Bounds on the charge dispersion of a superconducting island with Josephson energy −5 cos φ + 5 cos 3φ + 4 cos 6φ

A superconducting island has H = 4(n − g)² + V in units of its charging energy e²/2C, with V = −5 cos φ + 5 cos 3φ + 4 cos 6φ. The phase φ has period 2π, and n = −i d/dφ counts Cooper pairs, with no cut-off. The offset charge is g. Bound the charge dispersion, Δ, which is the ground energy at g = ½ minus that at g = 0.

Bounds, including derived ones, are rounded outwards (lower ones down, upper ones up). The relative width of Δ's interval comes from the printed numbers.

Gauging g away makes ψ periodic at g = 0 and antiperiodic at g = ½. Let E₀ be the lowest periodic level, and E₊ and E₋ the lowest even and odd antiperiodic ones, so that Δ = min(E₊, E₋) − E₀. In z = cos φ, V = 128z⁶ − 192z⁴ + 20z³ + 72z² − 20z − 4. Each of these states has the sign of a known function G, so μₜ = ∫zᵗ Gψ dφ are moments of a positive measure (Handy and Bessis). Write (H − E)Gh = GR, with primes for d/dz. Then ∫GRψ = 0 for h = zᵗ is their recursion, and their Hankel minors are nonnegative.
For E₀, with G = 1 and μ₀ = 1:
  R = (4z² − 4)h″ + 4zh′ + (128z⁶ − 192z⁴ + 20z³ + 72z² − 20z − 4 − E)h
  128μₜ₊₆ − 192μₜ₊₄ + 20μₜ₊₃ + 72μₜ₊₂ − 20μₜ₊₁ + [4(t + 1)(t − 1) − E]μₜ − 4t(t − 1)μₜ₋₂ = 0
  μ₆ = (4 + E + 20μ₁ − 72μ₂ − 20μ₃ + 192μ₄)/128
  μ₇ = (Eμ₁ + 20μ₂ − 72μ₃ − 20μ₄ + 192μ₅)/128
  μ₈ = (28 + 3E + 60μ₁ − 240μ₂ + 2Eμ₂ − 20μ₃ + 432μ₄ − 40μ₅)/256
  μ₄μ₆ − μ₅² = (4μ₄ + Eμ₄ + 20μ₁μ₄ − 72μ₂μ₄ − 20μ₃μ₄ + 192μ₄² − 128μ₅²)/128 ≥ 0
For E₊, with G = cos(φ/2) and μ₀ = 1:
  R = (4z² − 4)h″ + (8z − 4)h′ + (128z⁶ − 192z⁴ + 20z³ + 72z² − 20z − 3 − E)h
  128μₜ₊₆ − 192μₜ₊₄ + 20μₜ₊₃ + 72μₜ₊₂ − 20μₜ₊₁ + [(2t + 3)(2t − 1) − E]μₜ − 4tμₜ₋₁ − 4t(t − 1)μₜ₋₂ = 0
  μ₆ = (3 + E + 20μ₁ − 72μ₂ − 20μ₃ + 192μ₄)/128
  μ₇ = (4 − 5μ₁ + Eμ₁ + 20μ₂ − 72μ₃ − 20μ₄ + 192μ₅)/128
  μ₈ = (25 + 3E + 76μ₁ − 258μ₂ + 2Eμ₂ − 20μ₃ + 432μ₄ − 40μ₅)/256
  μ₄μ₆ − μ₅² = (3μ₄ + Eμ₄ + 20μ₁μ₄ − 72μ₂μ₄ − 20μ₃μ₄ + 192μ₄² − 128μ₅²)/128 ≥ 0
For E₋, with G = sin(φ/2) and μ₀ = 1:
  R = (4z² − 4)h″ + (8z + 4)h′ + (128z⁶ − 192z⁴ + 20z³ + 72z² − 20z − 3 − E)h
  128μₜ₊₆ − 192μₜ₊₄ + 20μₜ₊₃ + 72μₜ₊₂ − 20μₜ₊₁ + [(2t + 3)(2t − 1) − E]μₜ + 4tμₜ₋₁ − 4t(t − 1)μₜ₋₂ = 0
  μ₆ = (3 + E + 20μ₁ − 72μ₂ − 20μ₃ + 192μ₄)/128
  μ₇ = (−4 − 5μ₁ + Eμ₁ + 20μ₂ − 72μ₃ − 20μ₄ + 192μ₅)/128
  μ₈ = (25 + 3E + 44μ₁ − 258μ₂ + 2Eμ₂ − 20μ₃ + 432μ₄ − 40μ₅)/256
  μ₄μ₆ − μ₅² = (3μ₄ + Eμ₄ + 20μ₁μ₄ − 72μ₂μ₄ − 20μ₃μ₄ + 192μ₄² − 128μ₅²)/128 ≥ 0

An h with R > 0 contradicts this, and so excludes E. For G = 1 and E = −3.4,
  h = −z⁶ + 1.3z⁴ − 0.5z³ − 0.3z² + 0.74z + 0.96
  h′ = −6z⁵ + 5.2z³ − 1.5z² − 0.6z + 0.74
  h″ = −30z⁴ + 15.6z² − 3z − 0.6
  R = −128z¹² + 358.4z¹⁰ − 84z⁹ − 360z⁸ + 236.72z⁷ + 120.68z⁶ − 210.08z⁵ + 21.3z⁴ + 60.78z³ − 12.7z² − 4.684z + 1.824
R is positive for −1 < z < 1, with minimum 0.099 at z ≈ 0.854. As h > 0 too, the local energy E + R/h exceeds E, and E₀ > −3.4 (Barta).
For G = 1 and E = −2,
  h = −z⁸ + 60z⁷ + 100z⁶ − 70z⁵ − 110z⁴ + 67z³ + 20z² − 140z − 114
  h′ = −8z⁷ + 420z⁶ + 600z⁵ − 350z⁴ − 440z³ + 201z² + 40z − 140
  h″ = −56z⁶ + 2520z⁵ + 3000z⁴ − 1400z³ − 1320z² + 402z + 40
  R = −128z¹⁴ + 7680z¹³ + 12992z¹² − 20500z¹¹ − 32152z¹⁰ + 28356z⁹ + 28026z⁸ − 28384z⁷ − 9188z⁶ + 17364z⁵ + 368z⁴ − 4882z³ + 152z² + 392z + 68
R is positive for −1 < z < 1, with minimum 1.6 at z ≈ 0.937. Here h < 0, so the local energy E + R/h is below E, and E₀ < −2.
For G = cos(φ/2) and E = −2.8,
  h = −z⁶ + 1.4z⁴ − 0.5z³ − 0.4z² + 0.58z + 1.03
  h′ = −6z⁵ + 5.6z³ − 1.5z² − 0.8z + 0.58
  h″ = −30z⁴ + 16.8z² − 3z − 0.8
  R = −128z¹² + 371.2z¹⁰ − 84z⁹ − 392z⁸ + 218.24z⁷ + 131.64z⁶ − 159.36z⁵ + 26.76z⁴ + 24.06z³ − 8.16z² − 0.876z + 0.674
R is positive for −1 < z < 1, with minimum 0.081 at z ≈ 0.766. Also h > 0, so E₊ > −2.8.
For G = cos(φ/2) and E = −1.8,
  h = z⁶ − 1.2z⁴ + 0.3z³ + 0.5z² − 0.86z − 0.96
  h′ = 6z⁵ − 4.8z³ + 0.9z² + z − 0.86
  h″ = 30z⁴ − 14.4z² + 1.8z + 1
  R = 128z¹² − 345.6z¹⁰ + 58.4z⁹ + 366.4z⁸ − 211.68z⁷ − 132.48z⁶ + 196.72z⁵ − 17.44z⁴ − 57.88z³ + 13.48z² + 2.152z + 0.592
R is positive for −1 < z < 1, with minimum 0.081 at z ≈ 0.626. Here h < 0, so the local energy E + R/h is below E, and E₊ < −1.8.
Together these prove only E₊ − E₀ < 1.6. The table has the best bounds found as more moments are used, each with an exactly checked h. Diagonalization guides the search for E.

moments up to | E₀ | E₊ | E₋ | Δ | seconds
z⁶ | [−8.9, 11.6] | [−7.9, 12.6] | [−7.9, 12.6] | ≤ 21.5 | 0.1
z⁸ | [−6.9, 6.1] | [−6.9, 2.3] | [−2.3, 10.8] | ≤ 9.2 | 0.1
z¹⁰ | [−6.1, 1.4] | [−6.0, 1.4] | [−1.7, 5.1] | ≤ 7.5 | 0.1
z¹² | [−3.1, −0.9] | [−2.62, −1.98] | [0.2, 2.9] | ≤ 1.12 | 0.2
z¹⁶ | [−2.44, −2.32] | [−2.340, −2.245] | [1.463, 1.539] | ≤ 0.195 | 0.2
z²⁰ | [−2.3796, −2.3763] | [−2.2945, −2.2928] | [1.5009, 1.5025] | [0.0818, 0.0868] | 0.4
z²⁴ | [−2.377954, −2.377901] | [−2.293653, −2.2936417] | [1.501611, 1.501675] | [0.0842480, 0.0843123] | 0.6

The last interval for Δ has a width of 7.6×10⁻⁴ times its midpoint. At g = ½ the ground state is even about φ = 0 in this gauge, and the first excitation energy lies in [3.7952527, 3.7953280].

The same method gives Δ as the capacitance is scaled, with V and the unit of energy kept.

factor | Δ
0.5 | [0.53760, 0.53805]
1 | [0.0842480, 0.0843123]
2 | [0.0067166, 0.0067239]
3 | [0.00100406, 0.00100466]